An organic radical with 6 nuclei, in a field

An electron spin 1/2 has H = 6 Sᶻ + Σ A S·I (model values, MHz) with 4 × ¹H (I = 1/2, A = 1) and 2 × ²H (I = 1, A = −5). Bound the lowest energy E at M = Sᶻ + Σ Iᶻ = −3/2, −1/2 and 5/2.

Bounds are rounded outwards (lower ones down, upper ones up), and the pieces' minima and the coefficients in Hψ/ψ are rounded down. Gains and percentages come from the printed bounds.

A star of bonds has no sign problem, so by Perron–Frobenius each group's total spin K is maximal in the lowest state, K = (2, 2). Give each a piece A S·K + βSᶻ − μm, with m = Sᶻ + Kᶻ. These sum to H − μM if Σβ = 6 + μ, and then E ≥ μM + the sum of their minima. Their lower Breit–Rabi levels are −A/4 − μm − ½√(A²(K+½)² + 2Aβm + β²), or AK/2 ± β/2 − μm in the stretched states m = ±(K+½). With μ = 0, β = (6, 0) gives E ≥ −4.132 − 5.000 = −9.132 at every M.

Barta's bound is E ≥ min Hψ/ψ for any ψ > 0, with the off-diagonal elements made negative. View a group as 2K qubits with n up, and take ψ = Π zⁿ. To the diagonal energy, flip-flops add −Σ|A|z(2K − n)/2 with the electron up, and −Σ|A|n/(2z) with it down.

M = −3/2. The basis state Sᶻ = −1/2, Kᶻ = (1, −2) gives E ≤ −(6 + 1×1 + 5×2)/2 = −8.5. With μ = −0.476 the minima are:
  A = 1, β = 7.6, at m = −1/2: −0.25 − 0.238 − ½√(2.5² − 7.6 + 7.6²) ≥ −4.244
  A = −5, β = −2.076, at m = −3/2: 1.25 − 0.714 − ½√(12.5² − 31.14 + 2.076²) ≥ −5.153
So E ≥ −4.244 − 5.153 + 0.714 = −8.683. With z = (3.48, 0.795), Hψ/ψ is at least:
  electron up, Σn = 2: −7.91 + 2.24n₁ − 0.513n₂, least at (0, 2): −8.936
  electron down, Σn = 3: −7 − 0.644n₁ − 0.645n₂, least at (0, 3): −8.935
So E ≥ −8.936 by Barta. Diagonalizing 7 states certifies [−8.680913, −8.680912], with ⟨Kᶻ⟩ ≈ (0.92, −1.94).

M = −1/2. The basis state Sᶻ = −1/2, Kᶻ = (2, −2) gives E ≤ −(6 + 1×2 + 5×2)/2 = −9. With μ = −0.426 the minima are:
  A = 1, β = 7.454, at m = 3/2: −0.25 + 0.639 − ½√(2.5² + 22.362 + 7.454²) ≥ −4.199
  A = −5, β = −1.88, at m = −5/2 (stretched): −5 + 0.94 − 1.065 ≥ −5.125
So E ≥ −4.199 − 5.125 + 0.213 = −9.111. With z = (3.5, 0.8), Hψ/ψ is at least:
  electron up, Σn = 3: −8 + 2.25n₁ − 0.5n₂, least at (0, 3): −9.5
  electron down, Σn = 4: −7 − 0.643n₁ − 0.625n₂, least at (4, 0): −9.572
So E ≥ −9.572 by Barta. Diagonalizing 9 states certifies [−9.110206, −9.110205], with ⟨Kᶻ⟩ ≈ (1.95, −1.96).

M = 5/2. The basis state Sᶻ = 1/2, Kᶻ = (0, 2) gives E ≤ (6 − 5×2)/2 = −2. With μ = 1.8 the minima are:
  A = 1, β = −0.7, at m = 3/2: −0.25 − 2.7 − ½√(2.5² − 2.1 + 0.7²) ≥ −4.028
  A = −5, β = 8.5, at m = 3/2: 1.25 − 2.7 − ½√(12.5² − 127.5 + 8.5²) ≥ −6.475
So E ≥ −4.028 − 6.475 + 4.5 = −6.003. With z = (3.835, 1.967), Hψ/ψ is at least:
  electron up, Σn = 6: −20.34 + 2.417n₁ + 2.417n₂, least at (4, 2): −5.838
  electron down, Σn = 7: −7 − 0.631n₁ + 1.229n₂, least at (4, 3): −5.837
So E ≥ −5.838 by Barta. Diagonalizing 5 states certifies [−5.6982, −5.6981], with ⟨Kᶻ⟩ ≈ (1.88, 0.79).

Each bound's distance from the upper end of E's enclosure, relative to that end's gain below the basis state. The last two bounds optimize a log ψ that is quadratic in the n's:
M | gain | pieces | Barta | quadratic, lower | quadratic, upper
−3/2 | 0.180912 | 1.2% | 141% | −8.680940 (0.015%) | −8.680910 (<0.01%)
−1/2 | 0.110205 | 0.72% | 419% | −9.110262 (0.052%) | −9.110191 (0.013%)
5/2 | 3.6981 | 8.2% | 3.8% | −5.6982 (<0.01%) | −5.6981 (<0.01%)